Frustrating spins 1/2 on a 10-site fragment of the face-centred cubic lattice

All 10 sites have spin s = 1/2. H = Σ J Sᵢ·Sⱼ over 21 bonds:
J = 1 on 1–3, 2–5, 2–8, 3–5, 3–6, 3–7, 3–8, 3–9, 4–6, 4–9, 5–10, 6–10, 8–10, 9–10
J = x on 1–5, 1–6, 3–10, 5–8, 6–9, 7–8, 7–9
As x rises from 0, bound the first point x* at which the ground state's total spin changes.

Bounds are rounded outwards (lower ones down, upper ones up), and the intercepts and slopes of the states' lines are rounded up. Percentages come from the printed bounds.

Write H = A + xB. For x ≤ 0, Lieb–Mattis applies to the sublattices {1,5…9} and {2,3,4,10}, of spins 6×1/2 = 3 and 4×1/2 = 2, so S = 1. Let E be the lowest energy with S = 1, and F that of the other 5 sectors. Certified diagonalization (<0.1 s) gives, at x = 0:
S | multiplets | energy ≥ | slope ⟨B⟩ ≤
0 | 42 | −4.812 | 0.751
1 | 90 | −5.181 | 1.444
2 | 75 | −4.248 | 1.438
3 | 35 | −2.819 | 1.577
4 | 9 | −0.294 | 1.587
The one sector left out has energy ≥ 3.499.

Split B into solvable pieces, with S(…) summing spins:
  0.5 S₁·S(5,6) ≥ −0.5×(1/2)×(1 + 1) = −0.5; likewise S₇·S(8,9)
  0.5 S₅·S(1,8) ≥ −0.5×(1/2)×(1 + 1) = −0.5; likewise S₆·S(1,9), S₈·S(5,7) and S₉·S(6,7)
  S₃·S₁₀ ≥ −(1/2)×(1/2 + 1) = −0.75
Pairs in several pieces get their full J: 2×0.5 = 1 on 1–5, 5–8 (and pairs equivalent by symmetry). So B ≥ −2×0.5 − 4×0.5 − 0.75 = −3.75. By Weyl, F ≥ −4.812 − 3.75x while E's state at x = 0 gives E ≤ −5.18 + 1.444x, so x* ≥ 0.368/5.194 ≥ 0.0708.

E and F are concave, so they lie above their chords and below their states' lines ⟨A⟩ + x⟨B⟩. The spin holds while one of E's lines is under F's chords, and has changed once one of F's lines is under E's chords. A coarse scan first finds the spin changed at x = 1.5, so start there.
x = 1.5: E ≥ −5.581 with line −0.645 − 3.289x, and F ≥ −5.621 (S = 0) with line −0.732 − 3.258x.
  −5.18 + 1.444x minus F's chord is −0.368 at 0 and 2.607 at 1.5, so x* ≥ 1.5×0.368/2.975 ≥ 0.18.
  −0.732 − 3.258x minus E's chord is 4.449 at 0 and −0.038 at 1.5, so x* ≤ 1.5×4.449/4.487 ≤ 1.49.
x = 1: E ≥ −4.735 with line −3.708 − 1.026x, and F ≥ −4.684 (S = 0) with line −3.574 − 1.109x.
  −5.18 + 1.444x minus F's chord is −0.368 at 0 and 0.948 at 1, so x* ≥ 1×0.368/1.316 ≥ 0.27.
  −0.732 − 3.258x minus E's chord is 0.745 at 1 and −0.038 at 1.5, so x* ≤ 1 + 0.5×0.745/0.783 ≤ 1.48.
x = 0.5: E ≥ −4.593 with line −4.931 + 0.678x, and F ≥ −4.53 (S = 0) with line −4.706 + 0.356x.
  [0, 0.5] is safe: at worst, at 0.5, −4.592 < −4.530.
  −4.931 + 0.678x minus F's chord is −0.062 at 0.5 and 0.431 at 1, so x* ≥ 0.5 + 0.5×0.062/0.493 ≥ 0.56.
x = 0.8: E ≥ −4.573 with line −4.141 − 0.538x, and F ≥ −4.516 (S = 0) with line −4.042 − 0.592x.
  −4.931 + 0.678x minus F's chord is −0.062 at 0.5 and 0.1274 at 0.8, so x* ≥ 0.5 + 0.3×0.062/0.1894 ≥ 0.59.
x = 0.7: E ≥ −4.5372 with line −4.4302 − 0.1528x, and F ≥ −4.4764 (S = 0) with line −4.595 + 0.1695x.
  [0.5, 0.7] is safe: at worst, where two of E's lines meet at 0.5008/0.8308, −4.522 < −4.503.
  [0.7, 0.8] is safe: at worst, where two of E's lines meet at 0.2892/0.3852, −4.544 < −4.497.
  [0.8, 1] is safe: at worst, where two of E's lines meet at 0.433/0.488, −4.618 < −4.590.
  −3.708 − 1.026x minus F's chord is −0.05 at 1 and 0.374 at 1.5, so x* ≥ 1 + 0.5×0.05/0.424 ≥ 1.05.
x = 1.3: E ≥ −5.099 with line −3.3378 − 1.3546x, and F ≥ −5.144 (S = 0) with line −2.6475 − 1.9203x.
  −3.708 − 1.026x minus F's chord is −0.05 at 1 and 0.1022 at 1.3, so x* ≥ 1 + 0.3×0.05/0.1522 ≥ 1.09.
  −2.6475 − 1.9203x minus E's chord is 0.1672 at 1 and −0.04489 at 1.3, so x* ≤ 1 + 0.3×0.1672/0.21209 ≤ 1.24.
x = 1.2: E ≥ −4.9674 with line −3.438 − 1.2743x, and F ≥ −4.9636 (S = 0) with line −2.9472 − 1.6802x.
  [1, 1.2] is safe: at worst, at 1.2, −4.967 < −4.964.
  −3.438 − 1.2743x minus F's chord is −0.00356 at 1.2 and 0.04941 at 1.3, so x* ≥ 1.2 + 0.1×0.00356/0.05297 ≥ 1.2067.
  −2.9472 − 1.6802x minus E's chord is 0.00396 at 1.2 and −0.03246 at 1.3, so x* ≤ 1.2 + 0.1×0.00396/0.03642 ≤ 1.2109.

So 1.2067 ≤ x* ≤ 1.2109. The width is 0.35% of the lower end, and Weyl's bound reached 5.9% of that end. To first order in x, S = 0 would cross at (−4.812 + 5.181)/(1.444 − 0.751) ≈ 0.532. Classical spins start to cant near 0.323. Further diagonalization finds a ground state with S = 0 at x = 1.22, 1.5, 2, 3, 5 and 10.